Lower bounds from smaller clusters, for t μ⁺ π⁻ μ⁻

Four point charges move in continuous three-dimensional space, with H = Σ pᵢ²/2mᵢ + Σᵢ<ⱼ qᵢqⱼ/rᵢⱼ and ħ = 1. Particles 1 to 4 are t, π⁻, μ⁺, μ⁻, with charges +1, −1, +1, −1 and masses 26.58, 1.321, 1, 1 in muon masses, so that energies are in muonic hartree. Only Coulomb forces act, and nothing decays. E is the bottom of the spectrum, at zero total momentum. Labels such as 12 name groups of particles. Bound E by splitting H.

Bounds are rounded outwards (lower ones down, upper ones up), with each ν in the sums over pairs rounded down. Gaps, and percentages of them, come from the printed numbers.

If H is split into pieces, E is at least the sum of their ground energies. An attraction −g/r with kinetic energy νk²/2, where the momentum k is conjugate to the separation, has the ground energy −g²/(2ν). An isolated pair has ν = 1/mᵢ + 1/mⱼ:
attracting pairs | g | ν | energy alone
12 | 1 | 1/26.58 + 1/1.321 | −0.6292
14 | 1 | 1/26.58 + 1 | −0.4819
23 | 1 | 1/1.321 + 1 | −0.2846
34 | 1 | 2 | −0.25

Drop the repulsions (13, 24) and divide each particle's kinetic energy equally among its attractions. Rounded down, the pairs get ν₁₂ = 0.3973; ν₁₄ = 0.5188; ν₂₃ = 0.8785; ν₃₄ = 1, so E ≥ −½[1/0.3973 + 1/0.5188 + 1/0.8785 + 1/1] ≥ −3.2915. Better, particle 1 gives 0.52 to 12 and 0.48 to 14; 2 gives 0.9 to 12 and 0.1 to 23; 3 gives 0.62 to 23 and 0.38 to 34; 4 gives 0.68 to 14 and 0.32 to 34. Then ν₁₂ = 0.7008; ν₁₄ = 0.6980; ν₂₃ = 0.6957; ν₃₄ = 0.7, and E ≥ −½[1/0.7008 + 1/0.6980 + 1/0.6957 + 1/0.7] ≥ −2.8628.

At zero total momentum p₁ can be eliminated, and any combination Σcₙpₙ with cⱼ − cᵢ = 1 (and c₁ = 0) is conjugate to the separation of i and j. A semidefinite program picks
k₁₂ = p₂ + 0.287p₃ + 0.086p₄, ν₁₂ = 0.69
k₁₄ = 0.059p₂ + 0.249p₃ + p₄, ν₁₄ = 0.832
k₂₃ = −0.298p₂ + 0.702p₃ + 0.115p₄, ν₂₃ = 1.068
k₃₄ = −0.075p₂ − 0.595p₃ + 0.405p₄, ν₃₄ = 1.133
To three decimals, Σνk² is 0.794p₂² + 1.036p₃² + 1.037p₄² + 0.075p₂·p₃ + 0.075p₂·p₄ + 0.075p₃·p₄, and twice the kinetic energy is 0.795p₂² + 1.038p₃² + 1.038p₄² + 0.075p₂·p₃ + 0.075p₂·p₄ + 0.075p₃·p₄. Unrounded, the latter minus the former is positive semidefinite. So E ≥ −½[1/0.69 + 1/0.832 + 1/1.068 + 1/1.133] ≥ −2.2351.

A triple can also keep part of a repulsion. Each takes a positive part of the kinetic form, which fixes its three ν (rounded here, with their shares of the isolated values; the rest of each is spent in triples that lack that pair). Its energy is at least inf (hφ)/φ for its Hamiltonian h and any φ > 0 (Barta). Here log φ is a polynomial of 255 terms in compactified distances, and Bernstein expansions verify the infimum. With optimized shares:
124: potential −0.58/r₁₂ − 0.69/r₁₄ + 0.68/r₂₄, with ν₁₂ = 0.4209 (53%), ν₁₄ = 0.5860 (56%), ν₂₄ = 0.7121 (41%). Its pair 14 alone would have −0.4062, and the triple is above −0.41026.
123: potential −0.42/r₁₂ − 0.68/r₂₃ + 0.6/r₁₃, with ν₁₂ = 0.3679 (46%), ν₂₃ = 0.8600 (49%), ν₁₃ = 0.1635 (16%). Its pair 23 alone would have −0.2688, and the triple is above −0.27093.
234: potential −0.32/r₂₃ − 0.42/r₃₄ + 0.32/r₂₄, with ν₂₃ = 0.5967 (34%), ν₃₄ = 0.7630 (38%), ν₂₄ = 0.0252 (1.4%). Its pair 34 alone would have −0.1156, and the triple is above −0.13051.
134: potential −0.31/r₁₄ − 0.58/r₃₄ + 0.4/r₁₃, with ν₁₄ = 0.4111 (40%), ν₃₄ = 0.9509 (48%), ν₁₃ = 0.1436 (14%). Its pair 34 alone would have −0.1769, and the triple is above −0.17832.
So E ≥ −0.41026 − 0.27093 − 0.13051 − 0.17832 ≥ −0.9901.

Alternatively, keep all six forces. At each distance R of its nuclei, a hydrogen molecule's electrons lie above the clamped curve W(R), which includes 1/R and is bounded below separately. Let −ε(s) be the resulting lower bound on the nuclear motion sk²/2 + W, so that ε(0) = 1.1746. Let 2 and 4 play the molecule's electrons, with an inverse mass of at least a = 0.757, and keep only the relative motion of 1 and 3, whose inverse masses, rounded down, add up to ν = 1.03762. Scaling gives s = ν/a ≥ 1.3, and E ≥ −ε/a = −1.0118/0.757 ≥ −1.3366. Better, give a share θ of the whole potential to this molecule, with a = 0.757, and the rest to a second, of opposite charges, in which 1 and 3 play the electrons, with inverse mass b = 0.03762. What is left lets the nuclei vibrate with s = (1.03762 − 2b)/a ≥ 1.2 and (1.757 − 2a)/b ≥ 6.4. So E ≥ −1.0118θ²/a − 1.0118(1 − θ)²/b, whose maximum, near θ = 0.953, is at least −1.2734. The value ε = 1.0118 isn't set by the well, but is all that is proved about W beyond R = 170.

From above, 200 correlated Gaussians give E ≤ −0.8834, in ball arithmetic. Relative to that energy:
pieces | E ≥ | gap | seconds
pairs, equal shares | −3.2915 | 273% | –
pairs, tuned shares | −2.8628 | 224% | –
pairs, mixed momenta | −2.2351 | 153% | 0.06
triples | −0.9901 | 12% | 110
one hydrogen molecule | −1.3366 | 51% | –
two hydrogen molecules | −1.2734 | 44% | –
Thus −0.9901 ≤ E ≤ −0.8834, from the row for triples. Triples close 92% of the gap that pairs leave.

The rest is uncertified. The triples' own trial energies add up to −0.9819, so up to about 7.7% of their gap comes from bounding them, and the rest from the splitting. With the repulsions dropped, the best triples would give about −2.16. In the Gaussian state the repulsion is 0.270 (13) and 0.285 (24), or 41% of the pairs' gap of 1.3517. Each triple's mean in that state exceeds its bound. The last column is the loss, relative to |E|, of the best splitting without that triple and its copies.
triple | mean | excess, over all copies | loss without it
124 | −0.37998 | 0.03028 | 29%
123 | −0.24509 | 0.02584 | 25%
234 | −0.10396 | 0.02655 | 13%
134 | −0.15447 | 0.02385 | 16%

The relaxations' optimal ⟨1/r⟩, beside the Gaussian state's:
pairs | coupling | pairs' optimum | triples' optimum | Gaussians
12 | −1 | 1.45 | 0.97 | 1.17
13 | +1 | dropped | 0.31 | 0.270
14 | −1 | 1.20 | 0.64 | 0.376
23 | −1 | 0.936 | 0.47 | 0.291
24 | +1 | dropped | 0.29 | 0.285
34 | −1 | 0.883 | 0.48 | 0.483